Sharing out the kinetic energy in He₂H⁴⁺ as a bent triatomic

Nuclei 1–3, of charges 2, 2, 1, are fixed in the xy plane with R₁₂ = 2, R₂₃ = 2 and an angle of 90° at 2, which the x axis bisects. An electron in ℝ³, at distances r₁, r₂, r₃ from them, has H = −½Δ − 2/r₁ − 2/r₂ − 1/r₃ in atomic units. How well do fragments of fewer than 3 nuclei bound its ground energy E from below?

Bounds are rounded outwards (lower ones down, upper ones up). Gaps, and the percentages of them closed, come from the printed bounds.

The point group is Cs, and no two sites are equivalent. The distances are
site | to 1 | to 2 | to 3
1 | 0 | 2 | 2.83
2 | 2 | 0 | 2
3 | 2.83 | 2 | 0

If H is an average of Hamiltonians with charges on fewer sites, E is at least the average of their ground energies, since H's ground state is a trial state for each of these fragments. Single atoms do best with charge 5 each and the weights 2/5, 2/5 and 1/5, which gives E ≥ −12.5. For more sites, a search with linear programs picks weights, and charges in steps of 0.5. Pairs are certified in spheroidal coordinates.

With nearest-neighbour pairs:
−½Δ − 3/r₁ − 2/r₂ (sites 2 apart) ≥ −5.510, weight 2/3
−½Δ − 2/r₂ − 3/r₃ (sites 2 apart) ≥ −5.510, weight 1/3
The charges add up: (2/3)(3) = 2 on {1}; (2/3)(2) + (1/3)(2) = 2 on {2}; (1/3)(3) = 1 on {3}. So E ≥ −(2/3)(5.510) − (1/3)(5.510) ≥ −5.510.

With all pairs:
−½Δ − 2.5/r₁ − 2.5/r₂ (sites 2 apart) ≥ −4.528, weight 3/5
−½Δ − 2.5/r₁ − 2.5/r₃ (sites 2.83 apart) ≥ −4.042, weight 1/5
−½Δ − 2.5/r₂ − 2.5/r₃ (sites 2 apart) ≥ −4.528, weight 1/5
The charges add up: (3/5)(2.5) + (1/5)(2.5) = 2 on {1}; (3/5)(2.5) + (1/5)(2.5) = 2 on {2}; (1/5)(2.5) + (1/5)(2.5) = 1 on {3}. So E ≥ −(3/5)(4.528) − (1/5)(4.042) − (1/5)(4.528) ≥ −4.431.

All 3 nuclei together, with 12 Sturmian shells each, give −3.648 ≤ E ≤ −3.621 in 1.3 s. Gaps are measured from −3.621.
fragments | site sets tried | lower | gap/(−E) | previous gap closed | added time
atoms | 3 | −12.5 | 245% | – | –
nearest-neighbour pairs | 2 | −5.510 | 52% | 79% | 0.1 s
all pairs | 3 | −4.431 | 22% | 57% | 60 ms

By weight, the chosen pairs are 2.17 apart, against 2.28 over all 3 pairs. Searching again without one pair takes −4.431 to −8.354 for {1,2}, −5.510 for {1,3} and −5.363 for {2,3}. The pair bound lets each fragment choose its own state, with these uncertified moments:
state | ⟨−½Δ⟩ | ⟨1/r⟩ at 1 | ⟨1/r⟩ at 2 | ⟨1/r⟩ at 3
{1,2}, charges 2.5, 2.5 | 2.76 | 1.46 | 1.46 | –
{1,3}, charges 2.5, 2.5 | 2.98 | 1.40 | – | 1.40
{2,3}, charges 2.5, 2.5 | 2.76 | – | 1.46 | 1.46
all 3 | 1.8 | 0.976 | 1.48 | 0.474
On average they pay 2.80 of kinetic energy for 7.23 of attraction, where the real state pays 1.8 for 5.4.

The nuclei repel by at least 3.707, so the −5.510 from nearest-neighbour pairs, unlike the atoms' bound, puts this geometry above −2, the energy of He⁺ and 2 distant bare nuclei.